Enclosing the natural occupation numbers of norbornene

Norbornene, C₇H₁₀, has the SMILES C1=CC2CCC1C2, whose order numbers its heavy atoms. The conformer taken has these (x, y, z) in Å and their images under x → −x: C1 (−0.67, 0.53, 1.39), C3 (1.13, −0.31, 0.21), C4 (0.78, 0.51, −1.08), C7 (0, −1.37, 0.18), H on C1 (−1.33, 1.12, 2.02), H on C3 (2.16, −0.68, 0.24), H on C4 (1.21, 1.52, −1.05), H on C4 (1.18, 0.01, −1.97), H on C7 (0, −1.98, −0.74), H on C7 (0, −2.02, 1.05). Ĥ is the Coulomb Hamiltonian of 2 electrons (50 more are frozen) in 20 orbitals: 16a′² of Hartree–Fock (RHF) in cc-pVDZ, and the 19 virtual combinations closest to the STO-3G space. Its rounded integrals define a finite-basis problem, not the continuum one. Energies are in mEh, with totals counted from E(RHF) = −270.881 Eh. The lowest Fock levels are 16a′ −335, 11a″ 288, 17a′ 515 (33% on H), 18a′ 533 and 12a″ 540 (27% on C7). Percentages are uncertified weights of orbitals on atoms (all H together) and, below, of vectors in excitations i → a of the RHF determinant (only the largest are listed).

ψ is the lowest of 110 ¹A′ states (in Cs), and n₁ ≥ … ≥ n₂₀ are the eigenvalues of its spin-summed one-electron density matrix. Given sharp floors L under its energy and β under the next level, bound them from the energies E and occupations of trial states φ: the normalized Møller–Plesset wavefunctions through a given order. Bounds are rounded outwards. Widths are taken from the printed bounds; other table entries, intermediate steps and diagnostics use unrounded values.

As an exception, sums of occupations come from their rounded bounds. The margin (±) from Weyl's inequality is rounded up.

The second ¹A′ level (47% 16a′ → 17a′), rounded down, is β = 548. A verified Cholesky factorization of Ĥ − β plus a rank-one term proves that only ψ lies below it (this step needs the whole matrix, and is not timed below). A converged Temple bound gives L ≈ −18.906. By Eckart, the angle between φ and ψ has sin²θ ≤ (E − L)/(β − L). Half of any orbital's occupation is a probability, sin²α, and no measurement separates two states by more than their angle, so α moves by at most θ. By min–max this holds for each n_k.

Order 1 lies 3.2377 above L, so θ ≤ arcsin √(3.2377/566.906) ≈ 0.07565. Its n₂ = 0.0162 has α = 0.0900, so ψ's lies between 2 sin²(0.0900 − θ) and 2 sin²(0.0900 + θ), in [0.0004, 0.0544]. Its n₁ = 1.9830 has α = 1.4786, so ψ's lies between 2 sin²(1.4786 − θ) and 2 sin²(1.4786 + θ), in [1.944, 2]. Weyl's inequality with the trace distance gives only n₂ = 0.0162 ± 0.152, which does not even prove it positive. The last column divides by the uncertified true n₂ = 0.0485.
φ | dimension | ms to find φ | E − L | θ ≤ | true θ (uncertified) | n₁ of φ | of ψ | n₂ of φ | of ψ | width/n₂
RHF | 1 | <0.1 | 18.9 | 0.184 | 0.16 | 2 | [1.933, 2] | 0 | [0, 0.067] | 1.4
order 1 | 110 | 0.5 | 3.24 | 0.0757 | 0.067 | 1.9830 | [1.944, 2] | 0.0162 | [0.0004, 0.0544] | 1.1
order 2 | 110 | 0.6 | 0.562 | 0.0315 | 0.028 | 1.9662 | [1.948, 1.981] | 0.0330 | [0.018, 0.051] | 0.68
order 3 | 110 | 0.8 | 0.0926 | 0.0128 | 0.011 | 1.9573 | [1.949, 1.965] | 0.0419 | [0.034, 0.050] | 0.33
order 4 | 110 | 0.9 | 0.0140 | 0.00498 | 0.0044 | 1.9534 | [1.9503, 1.9564] | 0.0459 | [0.0429, 0.0490] | 0.13
order 6 | 110 | 1 | 0.000218 | 0.000621 | 0.00055 | 1.9511 | [1.95074, 1.95151] | 0.0482 | [0.04781, 0.04859] | 0.016

With order 6's θ ≤ 0.000621, the largest occupations are:
occupation | φ's natural orbital | in φ | α | in ψ
n₁ | 100% 16a′ | 1.95113 | 1.41383 | [1.95074, 1.95151]
n₂ | 96% 11a″ | 0.04820 | 0.15587 | [0.04781, 0.04859]
n₃ | 36% 13a″ | 0.00034 | 0.01301 | [0.000307, 0.000372]
n₄ | 62% 18a′ | 0.00013 | 0.00792 | [0.000106, 0.000146]

The weak occupations, from n₂ on and including those not shown, add up to [0.0483, 0.0495], while 2 less the others gives [0.04849, 0.04926]. Between 0.02 and 1.98, a common rule for choosing active orbitals, lie n₁ to n₂, and provably no others. Lowering L by 0.1 would widen n₂ to [0.040, 0.057], by 1 to [0.025, 0.078] and by 10 to [0.001, 0.162].